Building a superpotential for the Deutsch potential in two dimensions, one function at a time

In the continuum in two dimensions, H = −½∇² + V(r) in atomic units, with V(r) = −(1 − e^(−0.25r))/r. Bound the lowest level E with m = 0 and with |m| = 1 by factorizing H. Errors are relative to the binding energy.

Bounds are rounded outwards (lower ones down, upper ones up). Errors come from the printed numbers, unless stated otherwise.

For m = 0 and any φ(r), let A = d/dr − 1/(2r) + φ. On reduced radial functions H = ½A†A + L, where L = V + ½(φ′ + φ/r − φ²), so E ≥ inf L (Barta), as A†A ≥ 0. If the solution of Au = 0 has a finite norm and energy, it gives the upper bound ⟨L⟩. Maximizing inf L is a convex problem. Of 27 candidate terms, each step adds the one that does best and can be rounded and proved in interval arithmetic, with near ties going to the shorter formula. A few of the others, picked by rank, are compared with it, using unrounded and uncertified optima. The tables give each step's bounds, L at a few radii, and the time to round and prove the lower bound. Errors are measured from the middle of the node count's interval.

1. Alone, r e^(−0.1r) leaves an error of 5.7%. Using r/(25 + r²) instead would make it 1.3 times as large, and using r/√(4 + r²) instead would make it 1.5 times as large. With φ = 0.102r e^(−0.1r), L = −1/r + 0.102e^(−0.1r) − 0.0051r e^(−0.1r) − 0.005202r²e^(−0.2r) + e^(−0.25r)/r ≥ −0.1481, tightest at r ≈ 0 and 7.4.
2. Adding r/√(1 + r²) removes 89% of the error. That gain would be 98% as large with r e^(−r), 93% with 1/(10 + r) and under 1% with 1/r. With φ = 0.084r e^(−0.1r) + 0.025r/√(1 + r²), L = −1/r + 0.084e^(−0.1r) − 0.0042r e^(−0.1r) − 0.003528r²e^(−0.2r) + e^(−0.25r)/r + 0.025/√(1 + r²) − 0.0021r²e^(−0.1r)/√(1 + r²) − 0.0003125r²/(1 + r²) − 0.0125r²/(1 + r²)^(3/2) ≥ −0.141, tightest at r ≈ 0, 1.8 and 4.7. Here u = √r exp(−0.025√(1 + r²) + 8.4e^(−0.1r) + 0.84r e^(−0.1r)).
3. Adding r/√(100 + r²) removes 17% of the error. That gain would be 91% as large with r e^(−0.04r²), 45% with 1/(1 + r) and under 1% with 1/r. With φ = 0.075r e^(−0.1r) + 0.028r/√(1 + r²) + 0.063r/√(100 + r²), φ′ = 0.0075(10 − r)e^(−0.1r) + 0.028/(1 + r²)^(3/2) + 6.3/(100 + r²)^(3/2) and L ≥ −0.14085, tightest at r ≈ 1.6 and 5.6.
4. Adding r e^(−0.5r) removes 78% of the error. That gain would be 95% as large with r e^(−0.01r²). With φ = 0.055r e^(−0.1r) − 0.008r/√(1 + r²) + 0.2462r/√(100 + r²) + 0.0394r e^(−0.5r), φ′ = 0.0055(10 − r)e^(−0.1r) − 0.008/(1 + r²)^(3/2) + 24.62/(100 + r²)^(3/2) + 0.0197(2 − r)e^(−0.5r) and L ≥ −0.14029, tightest at r ≈ 0.51, 2.4 and 6.6.
5. Adding r/√(25 + r²) removes 89% of the error. That gain would be 98% as large with r e^(−0.04r²). With φ = 0.009r e^(−0.1r) + 0.0004r/√(1 + r²) + 0.286r/√(100 + r²) + 0.039563r e^(−0.5r) + 0.161557r/√(25 + r²), φ′ = 0.0009(10 − r)e^(−0.1r) + 0.0004/(1 + r²)^(3/2) + 28.6/(100 + r²)^(3/2) + 0.0197815(2 − r)e^(−0.5r) + 4.038925/(25 + r²)^(3/2) and L ≥ −0.140147, tightest at r ≈ 1.1, 3.8 and 7.7.

A validated node count gives −0.140129463 < E < −0.140129462.
step | lower | error | upper | error | L(0.3) | L(1.6) | L(3.4) | L(5.9) | L(10) | time
1 | −0.1481 | 5.7% | u ∉ L² | – | −0.1438 | −0.1358 | −0.1386 | −0.1465 | −0.1434 | 20 ms
2 | −0.141 | 0.62% | −0.14001 | 0.085% | −0.13810 | −0.14092 | −0.14080 | −0.14055 | −0.13083 | 60 ms
3 | −0.14085 | 0.51% | −0.140082 | 0.034% | −0.13766 | −0.14085 | −0.14032 | −0.14076 | −0.13391 | 0.1 s
4 | −0.14029 | 0.11% | −0.1401237 | 0.0041% | −0.14015 | −0.14019 | −0.14021 | −0.14024 | −0.13828 | 0.2 s
5 | −0.140147 | 0.013% | −0.140129369 | 0.000067% | −0.140103 | −0.140136 | −0.140144 | −0.140129 | −0.139987 | 0.2 s

Refitting without one term multiplies the final unrounded error by 2.3 (r e^(−0.1r)), 1.0 (r/√(1 + r²)), 37 (r/√(100 + r²)), 34 (r e^(−0.5r)) and 9.3 (r/√(25 + r²)). At step 5 the dual optimum (uncertified), the lowest-energy distribution that these terms can't rule out, puts probabilities 0.262, 0.571 and 0.167 at r ≈ 1.17, 3.67 and 7.88. Its ⟨r⟩ ≈ 3.72 and ⟨V⟩ ≈ −0.168 compare with the true 3.72 and −0.168.

For |m| = 1, L = V + ½(φ′ + 3φ/r − φ²).

1. Alone, r e^(−0.1r) leaves an error of 4.3%. Using r/√(25 + r²) instead would make it 2.2 times as large, and using a constant instead would make it 2.9 times as large. With φ = 0.0792r e^(−0.1r), L = −1/r + 0.1584e^(−0.1r) − 0.00396r e^(−0.1r) − 0.00313632r²e^(−0.2r) + e^(−0.25r)/r ≥ −0.0917, tightest at r ≈ 0 and 8.3.
2. Adding r e^(−0.01r²) removes 80% of the error. That gain would be 40% as large with e^(−0.5r). With φ = 0.111r e^(−0.1r) − 0.027r e^(−0.01r²), L = −1/r − 0.054e^(−0.01r²) + 0.00027r²e^(−0.01r²) + 0.222e^(−0.1r) − 0.00555r e^(−0.1r) − 0.0003645r²e^(−0.02r²) + 0.002997r²e^(−0.01r(10 + r)) − 0.0061605r²e^(−0.2r) + e^(−0.25r)/r ≥ −0.08869, tightest at r ≈ 5.9 and 13.
3. Adding r e^(−0.04r²) removes 56% of the error. That gain would be 95% as large with r/(25 + r²). With φ = 0.107r e^(−0.1r) − 0.02366r e^(−0.01r²) − 0.0024r e^(−0.04r²), φ′ = 0.0107(10 − r)e^(−0.1r) + 0.0004732(r² − 50)e^(−0.01r²) + 0.000096(2r² − 25)e^(−0.04r²) and L ≥ −0.08827, tightest at r ≈ 5.6 and 11.

A validated node count gives −0.087936 < E < −0.087935.
step | lower | error | upper | error | L(2) | L(4.1) | L(6.8) | L(10) | L(20) | time
1 | −0.0917 | 4.3% | u ∉ L² | – | −0.0819 | −0.0853 | −0.0908 | −0.0905 | −0.0619 | 20 ms
2 | −0.08869 | 0.86% | u ∉ L² | – | −0.08334 | −0.08770 | −0.08857 | −0.08822 | −0.07586 | 50 ms
3 | −0.08827 | 0.38% | u ∉ L² | – | −0.08650 | −0.08802 | −0.08822 | −0.08823 | −0.07378 | 0.1 s

At step 2 the dual optimum (uncertified), the lowest-energy distribution that these terms can't rule out, puts probabilities 0.863 and 0.137 at r ≈ 5.90 and 12.6. Its ⟨r⟩ ≈ 6.82 and ⟨V⟩ ≈ −0.123 compare with the true 7.16 and −0.123.